Ground-state positivity for a compass model on a graph of six sites and seven bonds

Each site has a spin ½ with Pauli matrices X, Y, Z, and a string is a product of these. Without a trial state, bound ⟨O⟩ from below in every ground state, for
  (a) H = Y₁Y₂ + X₁X₃ + Z₂Z₄ + Y₃Y₄ + Z₃Z₅ + X₄X₅ + X₄X₆
    O = −Z₂Z₄
  (b) H = 3X₁X₂ + 4Z₁Z₃ + 4Z₂Z₄ + X₃X₄ + 3X₃X₅ + Y₄Y₅ + X₄X₆
    O = −X₃X₅
  (c) H = −Z₁Z₂ − X₁X₃ − X₂X₄ − Y₃Y₄ − X₃X₅ − Z₄Z₅ − X₄X₆
    O = X₁X₃
  (d) H = −X₁X₂ − 2Z₁Z₃ − Y₂Y₄ − Y₃Y₄ − X₃X₅ − Z₄Z₅ − X₄X₆
    O = Z₁Z₃

Lower bounds are rounded down. Percentages come from the rounded numbers as printed.

(a) No operator A can lower a ground state's energy E₀, so ⟨A†[H, A]⟩ = ⟨A†(H − E₀)A⟩ ≥ 0. Write Re for the Hermitian part. Squares have nonnegative means in any state. Take
  A₁ = 7Y₂ + 2iX₂Z₄
    [H, A₁] = 4Y₁Z₂Z₄ − 14iX₂Z₄ − 4Y₂ − 4X₂Y₃X₄ + 4X₂Y₄X₅ + 4X₂Y₄X₆
    Re(A₁†[H, A₁]) = −56 − 8Y₁Y₂ − 106Z₂Z₄ − 8Y₃Y₄ − 8X₄X₅ − 8X₄X₆
  A₂ = 10Y₂ + 5iX₂Z₄ + 4Y₂Y₃Y₄ + 4Y₂X₄X₅ + 4Y₂X₄X₆
    A₂†A₂ = 173 + 100Z₂Z₄ + 80Y₃Y₄ + 80X₄X₅ + 80X₄X₆ + 32X₅X₆
Let W = 10Re(A₁†[H, A₁]) + A₂†A₂, and compare it with O term by term:
operator | coefficient in W | in 960·O
Z₂Z₄ | 10·(−106) + 100 = −960 | −960
Y₁Y₂ | 10·(−8) = −80 | 0
Y₃Y₄ | 10·(−8) + 80 = 0 | 0
X₄X₅ | 10·(−8) + 80 = 0 | 0
X₄X₆ | 10·(−8) + 80 = 0 | 0
X₅X₆ | 32 | 0
1 | 10·(−56) + 173 = −387 | 0
So 960·O = W + 387 + 80Y₁Y₂ − 32X₅X₆. As ⟨W⟩ ≥ 0 and no string's mean exceeds 1 in size, ⟨O⟩ ≥ (387 − 80 − 32)/960 = 55/192 ≥ 0.2864.

Numerically (uncertified) the least mean is 0.415, of which the bound proves 69%.

(b) Take
  A₁ = 2Y₅ − iX₃Z₅
    [H, A₁] = 8Z₁Y₃Z₅ + 12iX₃Z₅ − 6Y₅ + 2X₃Y₄X₅
    Re(A₁†[H, A₁]) = −24 − 8Z₁Z₃ − 30X₃X₅ − 2Y₄Y₅
  A₂ = 6Z₃ + 3iY₃X₅ + 4Z₁ + Z₃Y₄Y₅
    A₂†A₂ = 62 + 36X₃X₅ + 48Z₁Z₃ + 12Y₄Y₅ + 8Z₁Z₃Y₄Y₅
Let W = 6Re(A₁†[H, A₁]) + A₂†A₂:
operator | in W | in 144·O
X₃X₅ | 6·(−30) + 36 = −144 | −144
Z₁Z₃ | 6·(−8) + 48 = 0 | 0
Y₄Y₅ | 6·(−2) + 12 = 0 | 0
Z₁Z₃Y₄Y₅ | 8 | 0
1 | 6·(−24) + 62 = −82 | 0
So 144·O = W + 82 − 8Z₁Z₃Y₄Y₅. Thus ⟨O⟩ ≥ (82 − 8)/144 = 37/72 ≥ 0.5138.

Numerically the least mean is 0.750, of which the bound proves 69%.

(c) Take
  A₁ = 2Z₁ − iY₁X₃
    [H, A₁] = 2X₁Z₂X₃ + 4iY₁X₃ − 2Z₁ + 2Y₁Z₃Y₄
    Re(A₁†[H, A₁]) = −8 + 2Z₁Z₂ + 10X₁X₃ + 2Y₃Y₄
  A₂ = 9Z₁ − 4iY₁X₃ − 4Z₂ − 4Z₁Y₃Y₄
    A₂†A₂ = 129 − 72X₁X₃ − 72Z₁Z₂ − 72Y₃Y₄ + 32Z₁Z₂Y₃Y₄
Let W = 36Re(A₁†[H, A₁]) + A₂†A₂:
operator | in W | in 288·O
X₁X₃ | 36·10 − 72 = 288 | 288
Z₁Z₂ | 36·2 − 72 = 0 | 0
Y₃Y₄ | 36·2 − 72 = 0 | 0
Z₁Z₂Y₃Y₄ | 32 | 0
1 | 36·(−8) + 129 = −159 | 0
So 288·O = W + 159 − 32Z₁Z₂Y₃Y₄. Thus ⟨O⟩ ≥ (159 − 32)/288 = 127/288 ≥ 0.4409.

Numerically the least mean is 0.850, of which the bound proves 52%.

(d) A commutator with H has mean 0 in any eigenstate. Take
  A₁ = 11X₁ + 7iY₁Z₃ + 2X₂
    [H, A₁] = 14Z₁X₂Z₃ − 28X₁ − 44iY₁Z₃ + 4iZ₂Y₄ + 14Y₁X₃Y₄ − 14Y₁Y₃X₅
    Re(A₁†[H, A₁]) = −616 + 42X₁X₂ + 708Z₁Z₃ + 8Y₂Y₄ + 98Y₃Y₄ + 98X₃X₅ + 28Y₁Z₂Z₃Y₄ + 28Y₁X₂X₃Y₄ − 28Y₁X₂Y₃X₅
  A₂ = 4Z₁Z₃ − 2X₁X₂ + 3iZ₁X₃Y₄ − 3iZ₁Y₃X₅
    A₂†A₂ = 38 − 24Y₃Y₄ − 24X₃X₅ − 12Y₁X₂X₃Y₄ + 12Y₁X₂Y₃X₅
  i[H, Y₁X₂Z₃]/2 = Z₁Z₃ − 2X₁X₂ − Y₁Z₂Z₃Y₄ + Y₁X₂X₃Y₄ − Y₁X₂Y₃X₅, whose mean is 0
Let W = Re(A₁†[H, A₁]) + 4A₂†A₂ + 20(i[H, Y₁X₂Z₃]/2):
operator | in W | in 728·O
Z₁Z₃ | 708 + 20 = 728 | 728
X₁X₂ | 42 + 20·(−2) = 2 | 0
Y₂Y₄ | 8 | 0
Y₃Y₄ | 98 + 4·(−24) = 2 | 0
X₃X₅ | 98 + 4·(−24) = 2 | 0
Y₁Z₂Z₃Y₄ | 28 + 20·(−1) = 8 | 0
Y₁X₂X₃Y₄ | 28 + 4·(−12) + 20 = 0 | 0
Y₁X₂Y₃X₅ | −28 + 4·12 + 20·(−1) = 0 | 0
1 | −616 + 4·38 = −464 | 0
So 728·O = W + 464 − 2X₁X₂ − 8Y₂Y₄ − 2Y₃Y₄ − 2X₃X₅ − 8Y₁Z₂Z₃Y₄. Thus ⟨O⟩ ≥ (464 − 2 − 8 − 2 − 2 − 8)/728 = 17/28 ≥ 0.6071.

Numerically the least mean is 0.720, of which the bound proves 84%.